First stop band for sound in a laminate of five layers

Longitudinal waves cross an infinite laminate of period 1, obeying −(p u′)′ = λ w u with λ = (2πν)². Its layers have thicknesses d = 0.05, 0.05, 0.05, 0.05 and 0.8, moduli p = 50, 1, 50, 5 and 2, and densities w = 1, 5, 12, 8 and 1. Bound the frequencies ν₁ and ν₂ at the edges of the first gap.

Bounds are rounded outwards (lower ones down, upper ones up). Percentages come from the printed numbers, and those after “at least” are rounded down.

The edges are the two lowest antiperiodic eigenvalues λⱼ = 1/xⱼ, and by Hadamard's theorem the period's transfer matrix has (2 + tr T)/4 = Π(1 − λxⱼ). A layer with r = d/p, m = wd and φ² = λrm multiplies (u, pu′) by [[cos φ, r sin φ/φ], [−λm sin φ/φ, cos φ]]. The running product T is a power series with exact rational coefficients, shown here cut short and rounded:

through layer | r | m | T₁₁ | T₁₂ | T₂₁ | T₂₂
1 | 0.001 | 0.05 | 1 − 0.000025λ + 1.0417×10⁻¹⁰λ² | 0.001 − 8.3333×10⁻⁹λ | −0.05λ + 4.1667×10⁻⁷λ² | 1 − 0.000025λ + 1.0417×10⁻¹⁰λ²
2 | 0.05 | 0.25 | 1 − 0.008775λ + 1.1896×10⁻⁵λ² | 0.051 − 0.00011168λ | −0.3λ + 0.00084λ² | 1 − 0.006525λ + 7.1897×10⁻⁶λ²
3 | 0.001 | 0.6 | 1 − 0.009375λ + 1.5413×10⁻⁵λ² | 0.052 − 0.0001336λ | −0.9λ + 0.006255λ² | 1 − 0.037425λ + 7.9227×10⁻⁵λ²
4 | 0.01 | 0.4 | 1 − 0.020375λ + 0.00010338λ² | 0.062 − 0.00061852λ | −1.3λ + 0.012072λ² | 1 − 0.060225λ + 0.00022205λ²
5 | 0.4 | 0.8 | 1 − 0.700375λ + 0.040192λ² | 0.462 − 0.055962λ | −2.1λ + 0.27904λ² | 1 − 0.269825λ + 0.017265λ²

The full, unrounded product has
(2 + tr T)/4 ≈ 1 − 0.24255 λ + 0.01436423 λ² − 0.0003177000 λ³ + 3.657522×10⁻⁶ λ⁴ − 2.577567×10⁻⁸ λ⁵ + …

The xⱼ are the Green's operator's eigenvalues, all positive, and Newton's identities give its traces sₙ = Σ xⱼⁿ:
s₁ = Σr Σm/4 = 0.462×2.1/4 = 0.24255
s₂ ≈ 0.24255 s₁ − 0.01436423 × 2 ≈ 0.03010204
s₃ ≈ 0.24255 s₂ − 0.01436423 s₁ + 0.0003177000 × 3 ≈ 0.004770306
s₄ ≈ 0.24255 s₃ − 0.01436423 s₂ + 0.0003177000 s₁ − 3.657522×10⁻⁶ × 4 ≈ 0.0007870731
s₅ ≈ 0.24255 s₄ − 0.01436423 s₃ + 0.0003177000 s₂ − 3.657522×10⁻⁶ s₁ + 2.577567×10⁻⁸ × 5 ≈ 0.0001311880

Since x₁ ≤ s₁, ν₁ ≥ 0.323 (Lyapunov, Krein). The ratio sₙ/sₙ₋₁ bounds x₁ from below, being a weighted mean of the xⱼ. Likewise the roots of (s₃ − xs₂)(s₅ − xs₄) = (s₄ − xs₃)² are Ritz values, and bound x₁ and x₂ from below. From these s₂ to s₅, x² − 0.207590x + 0.00675022 ≈ 0, so x₁ ≥ 0.16722 and x₂ ≥ 0.0403. Each leaves less of s₅ for the other: x₁⁵ + x₂⁵ ≤ s₅, with x₂ ≤ x₁, gives x₁ ≤ 0.16731 and x₂ ≤ 0.0535. The exact traces confirm all four. Without rounding, in terms of ν = 1/(2π√x), and ending at other traces, against a true gap of about 0.36604 (uncertified, from the roots of 2 + tr T):

last trace | ν₁ | ν₂ | share of the gap proved
1 | ≥ 0.323 | ≥ 0.457 | none
2 | [0.382, 0.452] | ≥ 0.457 | 1.37%
3 | [0.387, 0.400] | ≥ 0.523 | 33.6%
4 | [0.3888, 0.3906] | [0.594, 1.062] | 55.6%
5 | [0.389104, 0.389199] | [0.690, 0.793] | 82.2%
6 | [0.3891228, 0.3891276] | [0.738, 0.762] | 95.3%
7 | [0.3891239, 0.3891242] | [0.7515, 0.7564] | 99.0%
8 | [0.3891239, 0.3891240] | [0.75442, 0.75541] | 99.8%
9 | [0.3891239, 0.3891240] | [0.75501, 0.75522] | 99.96%

Nine traces take 31 ms and forbid 0.3891240 < ν < 0.75501, a band 64% as wide as its central frequency. By their upper bounds, the two edges supply at least 68% and 18% of s₁, and 98% and 1.8% of s₃. The travel time is Σ√(rm) ≈ 0.00707 + 0.112 + 0.0245 + 0.0632 + 0.566, so Bragg's condition gives ν ≈ 0.647, inside the gap.